Effective mass along ∇x from the ground state's density, in a body-centred cubic lattice with space group Ia3̄d

In the infinite continuum, H = −∇² + (∇²√ρ)/√ρ has ground state √ρ, where

ρ = 1 − 0.3 C₁
C₁ = sin 3x sin 2y cos z − cos 3x sin y sin 2z + cyclic

For small k along ∇x the lowest band is φ|k|². Bound φ = m/m*, which is also a mean-field condensate's superfluid fraction at this density. “+ cyclic” adds the two images, under x → y → z → x, of all the terms before it in its sum.

Bounds are rounded outwards (lower ones down, upper ones up). Percentages come from the printed numbers.

For periodic u, the state √ρ exp(iκ(x + u)) has energy κ²J, where J = ⟨ρ|∇(x + u)|²⟩ is a mean over the cell. The best u is exact to order κ², so φ = min J. Subdividing the cell proves 0.09 ≤ ρ ≤ 1.62, so φ ≥ 0.09. By Cauchy–Schwarz, any conserved current also gives a lower bound. A uniform one gives φ ≥ 1/⟨1/ρ⟩ ≥ 0.89, and straight streamlines (Leggett) the mean of each line's harmonic mean, φ ≥ 0.90. At fixed x, ρ averages to 1, so no u(x) improves on φ ≤ 1.

Any u has a residual r = ∇·ρ∇(x + u), and correcting it would lower J by exactly ⟨r (−∇·ρ∇)⁻¹ r⟩. Replacing ρ there by its extremes puts the minimum between J − R/0.09 and J − R/1.62, where R = ⟨r (−∇²)⁻¹ r⟩. These 31 waves are needed, with −∇²f = tf:

wave | t | mean square
f₁ = cos 3x sin 2y cos z + sin 3x sin y sin 2z | 14 | 1/4
f₂ = cos 2x cos 3y sin z − cos 2x cos y sin 3z | 14 | 1/4
f₃ = sin x sin 3y sin 2z + cos x sin 2y cos 3z | 14 | 1/4
f₄ = cos 2x cos y sin z | 6 | 1/8
f₅ = cos x sin 2y cos z − sin x sin y sin 2z | 6 | 1/4
f₆ = sin 2x cos 2y + sin 2x cos 2z | 8 | 1/2
f₇ = cos x sin 4y cos z + sin x sin y sin 4z | 18 | 1/4
f₈ = sin 4x cos 2y − sin 4x cos 2z | 20 | 1/2
f₉ = sin 2x cos 4y − sin 2x cos 4z | 20 | 1/2
f₁₀ = sin 2x cos 4y cos 2z + sin 2x cos 2y cos 4z | 24 | 1/4
f₁₁ = cos 4x cos 3y sin z + cos 4x cos y sin 3z | 26 | 1/4
f₁₂ = cos x sin 4y cos 3z − sin x sin 3y sin 4z | 26 | 1/4
f₁₃ = cos 5x sin 2y cos z − sin 5x sin y sin 2z | 30 | 1/4
f₁₄ = cos 2x cos 5y sin z + cos 2x cos y sin 5z | 30 | 1/4
f₁₅ = sin x sin 5y sin 2z − cos x sin 2y cos 5z | 30 | 1/4
f₁₆ = sin 4x cos 4y + sin 4x cos 4z | 32 | 1/2
f₁₇ = sin 4x cos 4y cos 2z − sin 4x cos 2y cos 4z | 36 | 1/4
f₁₈ = cos 6x cos y sin z | 38 | 1/8
f₁₉ = sin 5x sin 3y sin 2z + cos 5x sin 2y cos 3z | 38 | 1/4
f₂₀ = cos 2x cos 5y sin 3z − cos 2x cos 3y sin 5z | 38 | 1/4
f₂₁ = sin 6x cos 2y + sin 6x cos 2z | 40 | 1/2
f₂₂ = cos 5x sin 4y cos z + sin 5x sin y sin 4z | 42 | 1/4
f₂₃ = cos 4x cos 5y sin z − cos 4x cos y sin 5z | 42 | 1/4
f₂₄ = cos 6x cos 3y sin z − cos 6x cos y sin 3z | 46 | 1/4
f₂₅ = sin 4x cos 4y cos 4z | 48 | 1/8
f₂₆ = cos 5x sin 4y cos 3z − sin 5x sin 3y sin 4z | 50 | 1/4
f₂₇ = cos 4x cos 5y sin 3z + cos 4x cos 3y sin 5z | 50 | 1/4
f₂₈ = sin 6x cos 4y − sin 6x cos 4z | 52 | 1/2
f₂₉ = cos 6x cos 3y sin 3z | 54 | 1/8
f₃₀ = sin 5x sin 5y sin 2z − cos 5x sin 2y cos 5z | 54 | 1/4
f₃₁ = sin 6x cos 4y cos 2z + sin 6x cos 2y cos 4z | 56 | 1/4

∇x·∇C₁ = 3 f₁ − 2 f₂ − f₃. So u = 0 has r = −0.9 f₁ + 0.6 f₂ + 0.3 f₃ and R = 0.9²×(1/4)/14 + 0.6²×(1/4)/14 + 0.3²×(1/4)/14 ≈ 0.02250, giving 0.750 ≤ φ ≤ 0.987, which gains nothing from below. Next vary u in f₁.

−∇·(C₁∇f₁) = −(7/8) f₂ − (7/8) f₃ + (3/4) f₄ + (3/4) f₅ + (1/2) f₆ − (9/8) f₇ + (5/4) f₈ − (5/4) f₉ − (3/2) f₁₀ + (13/8) f₁₁ + (13/8) f₁₂ − (15/4) f₁₃ − (15/8) f₁₄ + (15/8) f₁₅ − 2 f₁₆ + (9/4) f₁₇ − (19/4) f₁₈ + (19/8) f₁₉ − (19/8) f₂₀ + (5/2) f₂₁ + (21/8) f₂₂ − (21/8) f₂₃ + (23/4) f₂₄ + 6 f₂₅ − (25/8) f₂₆ − (25/8) f₂₇ − (13/4) f₂₈ + (27/4) f₂₉ − (27/8) f₃₀ − (7/2) f₃₁

With coefficient c₁, J = 1 + 0.45 c₁ + 3.5 c₁². Near its minimum, u = −0.064 f₁ has J ≈ 0.9855 and
r = −0.004 f₁ + 0.6168 f₂ + 0.3168 f₃ − 0.0144 f₄ − 0.0144 f₅ − 0.0096 f₆ + 0.0216 f₇ − 0.024 f₈ + 0.024 f₉ + 0.0288 f₁₀ − 0.0312 f₁₁ − 0.0312 f₁₂ + 0.072 f₁₃ + 0.036 f₁₄ − 0.036 f₁₅ + 0.0384 f₁₆ − 0.0432 f₁₇ + 0.0912 f₁₈ − 0.0456 f₁₉ + 0.0456 f₂₀ − 0.048 f₂₁ − 0.0504 f₂₂ + 0.0504 f₂₃ − 0.1104 f₂₄ − 0.1152 f₂₅ + 0.06 f₂₆ + 0.06 f₂₇ + 0.0624 f₂₈ − 0.1296 f₂₉ + 0.0648 f₃₀ + 0.0672 f₃₁.
Then R ≈ 0.00913 (its largest parts being 74% from f₂, 20% from f₃ and 0.73% from f₂₄), so 0.884 ≤ φ ≤ 0.980. The best u has the symmetry of ∇x·∇ρ, and all such waves up to a cutoff give:

symmetrized waves in u | J ≤ | φ ≥ | φ ≤ | width/(1 − φ) | time
7 with t ≤ 14 | 0.978 | 0.965 | 0.977 | 49% | 1 ms
19 with t ≤ 26 | 0.9770 | 0.9663 | 0.9764 | 41% | 16 ms
45 with t ≤ 50 | 0.9761 | 0.9723 | 0.9759 | 15% | 2 ms
105 with t ≤ 86 | 0.97569 | 0.97497 | 0.97565 | 2.8% | 14 ms
233 with t ≤ 146 | 0.97561 | 0.97547 | 0.97560 | 0.53% | 41 ms
460 with t ≤ 232 | 0.975585 | 0.975560 | 0.975583 | 0.094% | 32 ms

So 1.025028 ≤ m*/m ≤ 1.025053. Second order in ρ − 1 gives 1 − 0.02250, which is provably too high, by about 7.9% of 1 − φ.

Changing the modulation gives:

ρ | second order | certified φ
1 − 0.15 C₁ | 0.9944 | [0.9942, 0.9943]
1 + 0.15 C₁ | 0.9944 | [0.9943, 0.9944]